Frustrated O(5) quantum rotors on the kagome lattice

Each site of the infinite kagome lattice (corner-sharing triangles) has a unit vector n with 5 components, whose squared angular momentum L² has levels l(l + 3). A site has 4 neighbours.
H = ½ Σ L_i² + 2 Σ_⟨ij⟩ n_i·n_j.
Bound the ground-state energy per site, e.

Bounds are rounded outwards (lower ones down, upper ones up). Gaps come from the printed bounds.

Write the coupling as −4n·γn, where the matrix γ has −1/4 on bonds. Since (Σ n)² ≥ 0 on each triangle, −1 ≤ γ ≤ 1/2, and dropping L² gives e ≥ −2. Next give each bond the share |γ_ij| of its ends' kinetic energy. Its ground state is rotation invariant, and there it is |γ_ij| times the pendulum L² − 8 cos θ, with cos θ = −n_i·n_j, which is tridiagonal on the zonal harmonics C_l, since cos θ C_l = ((l + 3)C_(l+1) + l C_(l−1))/(2l + 3). Its off-diagonal entries are negative, so putting any positive numbers in place of the C_l bounds it by the least ratio of a row's value to its C_l. Successive ratios C_l/C_(l−1) = 0.307, 0.196, 0.135, 0.115, 1, 1, … give at least −2.467. The shares add up to ½ per site, so e ≥ −1.234.

Completing a square gives L_i² ≥ div F_i − F_i² for any tangent field F_i. For a matrix B = b(γ), let F_i be the part of (Bn)_i tangent to the sphere, and s = n_i·(Bn)_i. Then L_i² ≥ 4(B_ii − s) + s² − (Bn)_i², and s² − 4s ≥ −4. What is left of H is a quadratic form in unit vectors, which its extreme eigenvalue bounds, so
e ≥ 2 tr b − 2 − ½ max(b² + 8γ),
with the trace taken per site and the maximum over −1 ≤ γ ≤ 1/2. Closed walks give tr γ² = 4/4² = 1/4, tr γ³ = −4/4³ = −1/16, tr γ⁴ = 28/4⁴, tr γ⁵ = −60/4⁵ and tr γ⁶ = 264/4⁶, while tr γ = 0.
b = 2.35 − 1.47γ has tr b = 2.35 and b² + 8γ = 5.5225 + 1.091γ + 2.1609γ² ≤ 6.609, so e ≥ −0.605.
b = 2.44 − 1.72γ − 0.46γ² has tr b = 2.325 and b² + 8γ = 5.9536 − 0.3936γ + 0.7136γ² + 1.5824γ³ + 0.2116γ⁴ ≤ 6.147, so e ≥ −0.424.
b = 2.44 − 1.69γ − 0.62γ² − 0.23γ³ has tr b ≈ 2.29938 and b² + 8γ = 5.9536 − 0.2472γ − 0.1695γ² + 0.9732γ³ + 1.1618γ⁴ + 0.2852γ⁵ + 0.0529γ⁶ ≤ 5.995, so e ≥ −0.399.
The spherical model's b = √(5.93 − 8γ) has tr b ≥ 2.2898 by Gauss quadrature, so e ≥ −0.386.

From above, independent rotors with |ψ|² = exp(κ cos θ), about axes that sum to zero on each triangle, have ⟨cos θ⟩ = m(κ) = I_(5/2)(κ)/I_(3/2)(κ) and energy ½κm − 2m². No κ that was tried goes below 0. Let |ψ|² be the distribution of the directions of Gaussian vectors, each component with covariance R = (4 + 3.1 − 8γ)^(−1/2). Their correlation ρ ≤ −0.1354 across bonds gives ⟨n_i·n_j⟩ = (128/(45π))ρ ₂F₁(½, ½; 7/2; ρ²) ≤ −0.1227. The kinetic energy is ⅛ of the Fisher information under rotations, which forgetting the lengths can't raise. So it is at most (5/2)(R_ii (R⁻¹)_ii − 1) ≤ 0.2194, and e ≤ 0.2194 − 4 × 0.1227 ≤ −0.271.

The table collects the lower bounds, by the degree of b. Gaps to −0.271 are relative to the best trial state's |e|, 0.271.
method | e ≥ | gap | seconds
single bonds | −1.234 | 355% | –
degree 1 | −0.605 | 123% | 0.006
degree 2 | −0.424 | 56% | 0.008
degree 3 | −0.399 | 47% | 0.01
degree 5 | −0.387 | 43% | 0.02
degree 8 | −0.386 | 42% | 0.05
square root | −0.386 | 42% | 0.08
So −0.386 ≤ e ≤ −0.271. Second-order perturbation theory gives −(2 × 4)/20 ≈ −0.400, below the proved floor.

With the coupling scaled, and the better lower bound's gap relative to the size of the upper bound:
factor | e ≥ (bonds) | e ≥ (square root) | e ≤ | state | gap
1/8 | −0.02486 | −0.00757 | −0.00500 | Gaussian | 51%
1/4 | −0.0975 | −0.0293 | −0.0195 | Gaussian | 50%
1/2 | −0.367 | −0.110 | −0.074 | Gaussian | 49%
2 | −3.59 | −1.23 | −0.91 | Gaussian | 35%
4 | −9.25 | −3.50 | −2.74 | Gaussian | 28%
16 | −49.28 | −21.40 | −18.24 | Gaussian | 17%